Sharing the kinetic energy among the terms of the potential 2 ln r + r^(3/2) + r²

In the continuum in three dimensions, H = −∇² + V(r) (ħ = 1, mass ½), with V(r) = 2 ln r + r^(3/2) + r². Bound the lowest level E for ℓ = 0, ℓ = 4 and ℓ = 6 by splitting H into three one-term problems. Errors, in brackets, are relative to the kinetic energy.

Bounds are rounded outwards (lower ones down, upper ones up), and the scaled levels ε are rounded down. Errors come from the printed numbers.

Give each term a share x of T = −∇². The lowest level of a sum is at least the sum of the lowest levels, which by scaling are 2[ε − ½ ln(2/x)] for 2 ln r, x^(3/7) ε for r^(3/2) and √x ε for r². Each ε is the level for coefficients of unit size. It depends on λ, where the centrifugal term is (λ² − ¼)/r². For r², ε = 2 + 2λ. Validated node counts bound ε from below in the other cases. The best shares make ⟨T⟩ equal in the pieces' own ground states. Next, λ²/r² can have its own shares y, so that a piece's kinetic part is proportional to x(−d²/dr² − 1/(4r²)) + yλ²/r², and its own λ is λ√(y/x). The best y make the pieces agree on ⟨1/r²⟩ too. Moments are uncertified, as is a piece's slack, which is its energy in the true state minus its lowest level. Errors are measured from the middle of the true level's interval.

For ℓ = 0, λ = 0.5, and the true level has 3.776444 < E < 3.776445, ⟨T⟩ ≈ 2.54 and ⟨1/r²⟩ ≈ 3.70. With ε = 1.04433, 2.70809 and 3, equal shares give 0.2969 + 1.6912 + 1.7321, or E ≥ 3.720 (2.2%), and ⟨T⟩ ≈ 3.00, 2.17 and 2.60. Shares 0.395, 0.255 and 0.35 give 0.4666 + 1.5077 + 1.7748, or E ≥ 3.749 (1.1%), with ⟨T⟩ ≈ 2.53, 2.53 and 2.54, and ⟨1/r²⟩ ≈ 4.12, 3.50 and 3.38. With both kinds of share:
term | x | y | own λ | ε | level | ⟨1/r²⟩ | share of slack
2 ln r | 0.34 | 0.485 | 0.59717 | 1.12041 | 0.4689 | 3.72 | 66%
r^(3/2) | 0.27 | 0.226 | 0.45745 | 2.63969 | 1.5061 | 3.72 | 5%
r² | 0.39 | 0.289 | 0.43041 | 2.86082 | 1.7866 | 3.72 | 29%
This sums to E ≥ 3.761 (0.61%), so y removes 44% of the error. The radial function exp(−½(r/b)²) has ⟨H⟩ ≈ 1.5/b² + 0.03649 + 2 ln b + 1.27846b^(3/2) + 1.5b². At b = 0.769 that is 2.5365 − 0.4888 + 0.8621 + 0.8870, so E ≤ 3.797 (0.81%). The radial function exp(−½(r/b)^1.8) has ⟨H⟩ ≈ 1.241215/b² + 0.201962 + 2 ln b + 1.472553b^(3/2) + 1.82293b². At b = 0.699 that is 2.540345 − 0.514247 + 0.860571 + 0.890685, so E ≤ 3.77736 (0.036%).

For ℓ = 4, λ = 4.5, and the true level has 15.6242303 < E < 15.6242304, ⟨T⟩ ≈ 7.29 and ⟨1/r²⟩ ≈ 0.298. With ε = 2.49711, 8.45069 and 11, equal shares give 3.202 + 5.277 + 6.351, or E ≥ 14.83 (11%), and ⟨T⟩ ≈ 3.00, 6.79 and 9.53. Shares 0.137, 0.294 and 0.569 give 2.3133 + 5.0008 + 8.2975, or E ≥ 15.611 (0.18%), with ⟨T⟩ ≈ 7.30, 7.29 and 7.29, and ⟨1/r²⟩ ≈ 0.311, 0.298 and 0.295. With both kinds of share:
term | x | y | own λ | ε | level | ⟨1/r²⟩
2 ln r | 0.084 | 0.148 | 5.9732 | 2.74604 | 2.32199 | 0.298
r^(3/2) | 0.29 | 0.294 | 4.5309 | 8.49186 | 4.99576 | 0.298
r² | 0.626 | 0.558 | 4.2486 | 10.4971 | 8.30532 | 0.297
This sums to E ≥ 15.6230 (0.017%), so y removes 91% of the error. The radial function r⁴ exp(−½(r/b)^1.9) has ⟨H⟩ ≈ 4.74379264/b² + 1.7549461 + 2 ln b + 3.9441929b^(3/2) + 6.3795576b². At b = 0.807 that is 7.2841458 + 1.3260829 + 2.8593574 + 4.1546805, so E ≤ 15.624267 (0.00050%).

For ℓ = 6, λ = 6.5, and the true level has 20.8765599 < E < 20.8765600, ⟨T⟩ ≈ 9.63 and ⟨1/r²⟩ ≈ 0.199. With ε = 2.82191, 11.0528 and 15, equal shares give 3.852 + 6.902 + 8.660, or E ≥ 19.41 (15%), and ⟨T⟩ ≈ 3.00, 8.87 and 13.0. Shares 0.104, 0.289 and 0.607 give 2.68731 + 6.49275 + 11.68653, or E ≥ 20.8665 (0.10%), with ⟨T⟩ ≈ 9.62, 9.63 and 9.63, and ⟨1/r²⟩ ≈ 0.205, 0.199 and 0.197. With both kinds of share:
term | x | y | own λ | ε | level | ⟨1/r²⟩
2 ln r | 0.061 | 0.11 | 8.7286 | 3.09123 | 2.692431 | 0.199
r^(3/2) | 0.28 | 0.29 | 6.6151 | 11.1992 | 6.490150 | 0.199
r² | 0.659 | 0.6 | 6.2022 | 14.4044 | 11.693321 | 0.199
This sums to E ≥ 20.87590 (0.0069%), so y removes 93% of the error. The radial function r⁶ exp(−½(r/b)^1.9) has ⟨H⟩ ≈ 6.3710521/b² + 2.10687166 + 2 ln b + 5.0572068b^(3/2) + 8.8319075b². At b = 0.813 that is 9.6389575 + 1.6928233 + 3.7072044 + 5.8376171, so E ≤ 20.876603 (0.00045%).